The best shape of cluster for the spinless t–V model on the simple cubic lattice at n = 1/3

Spinless fermions move on an infinite three-dimensional lattice. The bond vectors, in the lattice basis, are (1,0,0), (0,1,0), (0,0,1). Each site has six bonds.

  H = Σ_bonds [−t T_ij + V n_i n_j],

with T_ij = c†_i c_j + h.c. and n_i = c†_i c_i. Here t = 1 and V = 2. There are n = 1/3 fermions per site, and e is the ground-state energy per site.

Which of these clusters of nine sites gives the highest lower bound on e? Sites are named by position, so 100 is the site at (1,0,0).
  (a) 002 003 011 102 110 111 112 121 211
  (b) 021 101 111 120 121 122 131 141 221
  (c) 011 012 020 021 100 101 110 111 211
  (d) 001 002 010 011 012 021 102 110 121
  (e) 000 001 002 010 011 102 110 111 120
  (f) 010 011 012 101 110 111 112 121 210
  (g) 000 001 002 010 011 012 100 101 111
  (h) 000 001 002 010 011 012 100 101 102
  (i) 000 001 002 010 011 100 101 110 111

Bounds are rounded outwards (lower ones down, upper ones up). Gaps come from the printed numbers.

Averaging a ground state over the lattice's symmetries keeps its energy and gives equivalent terms equal means. So if a cluster operator h has the same total coefficient, for each type of term, as one cell of H − μ Σ n_i, then e − (1/3)μ = ⟨h⟩, which is at least the lowest level λ of h over all sectors of particle number. Each bound has its own best μ, and a cluster's means refer to a mixture of the lowest states of h with the right density. A cell has three bonds, so with the sites numbered as listed, equal weights are:
cluster | bonds | shape | weight of a bond | of a site
(a) | 12 14 36 47 56 67 68 69 | tree | 3/8 | 1/9
(b) | 15 23 35 45 56 57 59 78 | tree | 3/8 | 1/9
(c) | 12 14 18 34 56 57 68 78 89 | 4-ring, five dangling sites | 1/3 | 1/9
(d) | 12 14 25 27 34 38 45 46 69 | 4-ring, five dangling sites | 1/3 | 1/9
(e) | 12 14 23 25 36 45 47 58 78 79 | two 4-rings, three dangling sites | 3/10 | 1/9
(f) | 12 15 23 26 37 46 56 59 67 68 | two 4-rings, three dangling sites | 3/10 | 1/9
(g) | 12 14 17 23 25 28 36 45 56 59 78 89 | four 4-rings | 1/4 | 1/9
(h) | 12 14 17 23 25 28 36 39 45 56 78 89 | four 4-rings | 1/4 | 1/9
(i) | 12 14 16 23 25 27 45 48 59 67 68 79 89 | six 4-rings, one dangling site | 3/13 | 1/9

Upper bounds come from trial states. Uncorrelated sites, filled at random, have energy 2/3. A Hartree–Fock state in a doubled cell (densities that differ by up to 0.42 on equivalent sites) gives e ≤ −0.4113. Separate rods holding 13/18 of the bonds, in matrix-product states of bond dimension 50, give e ≤ −0.2957. A gap is the distance from a lower bound to −0.4113, relative to the energy 2/3 + 0.4113 ≈ 1.0780 gained over the uncorrelated sites.

Each bound is at its best μ. N lists the particle numbers in one optimal mixture, with uncertified probabilities.
cluster | equal weights | optimized weights | gap | N | seconds
(a) | −1.3397 | −1.0558 | 60% | 1 (0.009), 2 (0.578), 3 (0.164), 5 (0.155), 6 (0.084), 7 (0.008), others (0.002) | 0.2
(b) | −1.3512 | −0.9364 | 49% | 1 (0.07), 2 (0.66), 6 (0.27) | 0.1
(c) | −1.3661 | −1.1178 | 66% | 2 (0.306), 3 (0.387), 4 (0.307) | 0.2
(d) | −1.4591 | −1.1213 | 66% | 2 (0.265), 3 (0.601), 5 (0.133), others (0.001) | 0.2
(e) | −1.3184 | −1.1097 | 65% | 2 (0.31), 3 (0.38), 4 (0.31) | 0.3
(f) | −1.2122 | −0.9619 | 51% | 2 (0.23), 3 (0.64), 4 (0.02), 5 (0.11) | 0.2
(g) | −1.1167 | −0.9424 | 49% | 2 (0.143), 3 (0.714), 4 (0.143) | 0.2
(h) | −1.1991 | −1.0471 | 59% | 3 | 0.1
(i) | −0.9642 | −0.8659 | 42% | 2 (0.105), 3 (0.790), 4 (0.105) | 0.2

Cluster (i) is best either way. Reweighting helps (b) most, by 0.4148.

The weights of (d), at μ = 0.98, round to
  h = −0.5(T_12 + T_25)/2 − 1.32(T_14 + T_45)/2 − 0.07 T_27 − 1.03(T_34 + T_46)/2 − 0.08(T_38 + T_69)/2 + 1.27(n_1 n_2 + n_2 n_5)/2 + 2.3(n_1 n_4 + n_4 n_5)/2 − 0.03 n_2 n_7 + 2.01(n_3 n_4 + n_4 n_6)/2 + 0.45(n_3 n_8 + n_6 n_9)/2 − 0.67(n_1 + n_5)/2 − 0.03 n_2 − 0.27(n_3 + n_6)/2 + 0.03 n_4 + 0.01 n_7 − 0.05(n_8 + n_9)/2.
With 0, 1, 2, … fermions the lowest levels are about 0.00, −1.35, −1.447, −1.450, −1.450, −1.444, −1.25, −1.01, 0.27, 5.02. The proved minimum gives e ≥ −1.4499 + 0.98 × 1/3 ≥ −1.1233. A separate certificate, not shown, has less rounded coefficients, and its own minimum over all particle numbers gives −1.1213.

The weights of (b), at μ = 0.78, round to
  h = −2(T_15 + T_45 + T_56 + T_59)/4 − 0.12(T_23 + T_78)/2 − 0.88(T_35 + T_57)/2 + 1.4(n_1 n_5 + n_4 n_5 + n_5 n_6 + n_5 n_9)/4 + 0.89(n_2 n_3 + n_7 n_8)/2 + 3.71(n_3 n_5 + n_5 n_7)/2 − 0.26(n_1 + n_4 + n_6 + n_9)/4 − 0.03(n_2 + n_8)/2 − 0.61(n_3 + n_7)/2 + 0.12 n_5.
The levels are about 0.00, −1.198, −1.196, −1.187, −1.14, −1.159, −1.196, −0.76, −0.31, 5.22. The proved minimum gives e ≥ −1.1979 + 0.78 × 1/3 = −0.9379. A separate certificate with less rounded coefficients gives −0.9364.

For (i), at μ = 0.49, h is the sum over rows of the coefficient times the average of the operators.
operators | equal share | mean at equal shares (uncertified) | optimized coefficient, rounded
T_ij, total −3:
  T_12, T_25, T_27 | 3/13 | 0.24 | −0.75
  T_14, T_16, T_45, T_59, T_67, T_79 | 6/13 | 0.39 | −1.5
  T_23 | 1/13 | 0.81 | 0
  T_48, T_68, T_89 | 3/13 | 0.36 | −0.75
n_i n_j, total 6:
  n_1 n_2, n_2 n_5, n_2 n_7 | 3/13 | 0.05 | 1.5
  n_1 n_4, n_1 n_6, n_4 n_5, n_5 n_9, n_6 n_7, n_7 n_9 | 6/13 | 0.02 | 3
  n_2 n_3 | 1/13 | 0.02 | 0
  n_4 n_8, n_6 n_8, n_8 n_9 | 3/13 | 0.03 | 1.5
n_i, total −0.49:
  n_1, n_5, n_7 | 1/3 | 0.25 | −0.18
  n_2 | 1/9 | 0.34 | −0.06
  n_3 | 1/9 | 0.58 | 0
  n_4, n_6, n_9 | 1/3 | 0.37 | −0.19
  n_8 | 1/9 | 0.22 | −0.06
The levels are about 0.00, −0.81, −1.030, −1.030, −1.030, −0.91, 0.35, 1.72, 3.32, 5.51. The proved minimum gives e ≥ −1.0302 + 0.49 × 1/3 ≥ −0.8669. A separate certificate with less rounded coefficients gives −0.8659. Equal weights let ⟨T_23⟩ exceed ⟨T_12⟩ by 0.57, and the optimum brings both to about 0.37. Site 3 ends up unused.

The gap 0.4546 of (i) splits among the terms of H by the difference of their uncertified means:
term | coefficient per site | mean in the bound | in the best trial state | part of the gap
T_ij | −3 | 0.3676 | 0.2426 | 0.375
n_i n_j | 6 | 0.0395 | 0.0528 | 0.080

Two shapes can share H, each adding its own λ. Pairing (i) with (a), (b), (c), (d), (e), (f), (g) or (h) gains nothing at this precision.

Result: −0.8659 ≤ e ≤ −0.4113, a gap of 42%. The lower bound comes from the separate certificate for cluster (i).

With V tripled, the optimized bounds become (a) −0.9701, (b) −0.8494, (c) −0.9303, (d) −0.9347, (e) −0.8941, (f) −0.7477, (g) −0.7024, (h) −0.7935 and (i) −0.6175, so the lead is unchanged.